A three-state model of the C2–N3 π bond order in pyrimidinium, bounded by hand

Pyrimidinium, C₄H₅N₂⁺, is the planar ring NH–CH–N–CH–CH–CH, numbered 1 to 6 in that order. The ring atoms lie on a circle in the yz plane, with z pointing from its centre to N1 and numbers increasing from +z towards +y, and outside bonds are radial. It has N1–C2 = 1.35, C2–N3 = 1.31, N3–C4 = 1.34, C4–C5 = 1.41, C5–C6 = 1.39, C6–N1 = 1.35, N–H = 1.01 and C–H = 1.09 Å. Take the Coulomb Hamiltonian Ĥ of 6 π electrons (36 more are frozen) in 6 orbitals: π₁² π₂² π₃² of Hartree–Fock (RHF) in cc-pVDZ, and the 3 virtual π combinations closest to the STO-3G space. A is the C2–N3 π bond order, ½(u†v + v†u) summed over spin, for their atomic p_x orbitals u and v. Atomic orbitals are the valence STO-3G functions, projected on the active orbitals and Löwdin-orthogonalized.

Keep only the RHF determinant Φ and the normalized parts π₂ π₃ → π₄ π₅ of ĤΦ and π₂ → π₄ of AΦ. In that order, rounding defines a finite model. With rows separated by semicolons, the energy above Φ's, in 0.01 Eh, is
H = [0, 9, 0; 9, 80, −4; 0, −4, 41],
and A = 0.7029 + 0.01B, with
B = [0, 0, 19; 0, −40, −3; 19, −3, −4].
Enclose ⟨B⟩ in the lowest eigenvector ψ of H, whose eigenvalue is E₀. Bounds are rounded outwards.

The bounds on s² and 2sΔ, and the second proof's energy U, are rounded up before they are used. Widths and the percentage come from the printed numbers.

Without its first row and column, H has Gershgorin discs that start at 80 − 4 = 76 and 41 − 4 = 37. By interlacing, its second eigenvalue is at least β = 37. The discs of B give −43 ≤ B ≤ 19. A trial vector with mean energy U and variance σ² is within an angle of ψ whose sine s obeys s² ≤ σ²/(σ² + (β − U)²). If B has mean b and variance Δ² in it, splitting ψ along and across it gives b − 2sΔ − s²(b + 43) ≤ ⟨B⟩ ≤ b + 2sΔ + s²(19 − b).

Φ itself has U = b = 0, σ² = 9² = 81 and Δ² = 19² = 361. So s² ≤ 81/(81 + 37²) ≈ 0.0559, 2sΔ ≤ 8.99, and ⟨B⟩ lies in [−12, 11].

First-order perturbation theory gives (1, −9/80, 0/41), and 20 times that rounds to v = (20, −2, 0). Then v·v = 404, Hv = (−18, 20, 8) and Bv = (0, 80, 386), so U = −400/404 ≈ −0.990099, σ² = 788/404 − U² ≈ 0.97020, b = −160/404 ≈ −0.396 and Δ² = 155396/404 − b² ≈ 384.5. So s² ≤ 0.97020/(0.97020 + 37.99²) ≈ 0.000672, 2sΔ ≤ 1.02, and ⟨B⟩ lies in [−1.5, 0.7].

Correcting each entry but the first by its residual over H_ii − U gives (20, −2 − 18/81, −8/42), and 5 times that rounds to v = (100, −11, −1). Then v·v = 10122, Hv = (−99, 24, 3) and Bv = (−19, 443, 1937), so U = −10167/10122 ≈ −1.0044458, σ² = 10386/10122 − U² ≈ 0.017171, b = −8710/10122 ≈ −0.861 and Δ² = 3948579/10122 − b² ≈ 389.4. So s² ≤ 0.017171/(0.017171 + 38.004²) ≈ 1.19×10⁻⁵, 2sΔ ≤ 0.137, and ⟨B⟩ lies in [−1.00, −0.72].

Correcting each entry but the first by its residual over H_ii − U gives (100, −11 − 13/81, −1 − 2/42), and 5 times that rounds to v = (500, −56, −5). Then v·v = 253161, Hv = (−504, 40, 19) and Bv = (−95, 2255, 9688), so U = −254335/253161 ≈ −1.00463737, σ² = 255977/253161 − U² ≈ 0.0018271, b = −222220/253161 ≈ −0.878 and Δ² = 98951394/253161 − b² ≈ 390.1. So s² ≤ 0.0018271/(0.0018271 + 38.005²) ≈ 1.27×10⁻⁶, 2sΔ ≤ 0.0446, and ⟨B⟩ lies in [−0.923, −0.833].

A second proof needs no gap. If H + λB − L is positive, its mean in ψ gives λ⟨B⟩ ≥ L − E₀ ≥ L − U, with U = −1.00463 from the last v. Each L is just under the lowest eigenvalue of H + λB, found numerically, at the best of 12 round λ of each sign. For λ = 0.002 and L = −1.00651 that matrix is [1.00651, 9, 0.038; 9, 80.92651, −4.006; 0.038, −4.006, 41.99851]. Eliminating from the last row up, exactly but shown rounded, leaves [1.006476, 9.003625; 9.003625, 80.5444], and finally 1.006476 − 9.003625²/80.5444 ≈ 9×10⁻⁶. All pivots are positive, so ⟨B⟩ ≥ (−1.00651 + 1.00463)/0.002 = −0.94.

For λ = −0.002 and L = −1.00291 that matrix is [1.00291, 9, −0.038; 9, 81.08291, −3.994; −0.038, −3.994, 42.01091]. Eliminating from the last row up, exactly but shown rounded, leaves [1.002876, 8.996387; 8.996387, 80.703198], and finally 1.002876 − 8.996387²/80.703198 ≈ 4×10⁻⁶. All pivots are positive, so ⟨B⟩ ≤ (−1.00291 + 1.00463)/(−0.002) = −0.86.

The second proof's interval is 1.1 times narrower than the first proof's best. Together they put ⟨B⟩ in [−0.923, −0.86], and this model's ⟨A⟩ in [0.69367, 0.6943]. Diagonalization (uncertified) gives E₀ = −1.00467, a second eigenvalue of 40.6 against β = 37, and ⟨B⟩ = −0.899, of whose size the width is 7.0%. With all ¹A′ states of these orbitals, ⟨A⟩ would be 0.656; the bounds cover neither the truncation nor the rounding.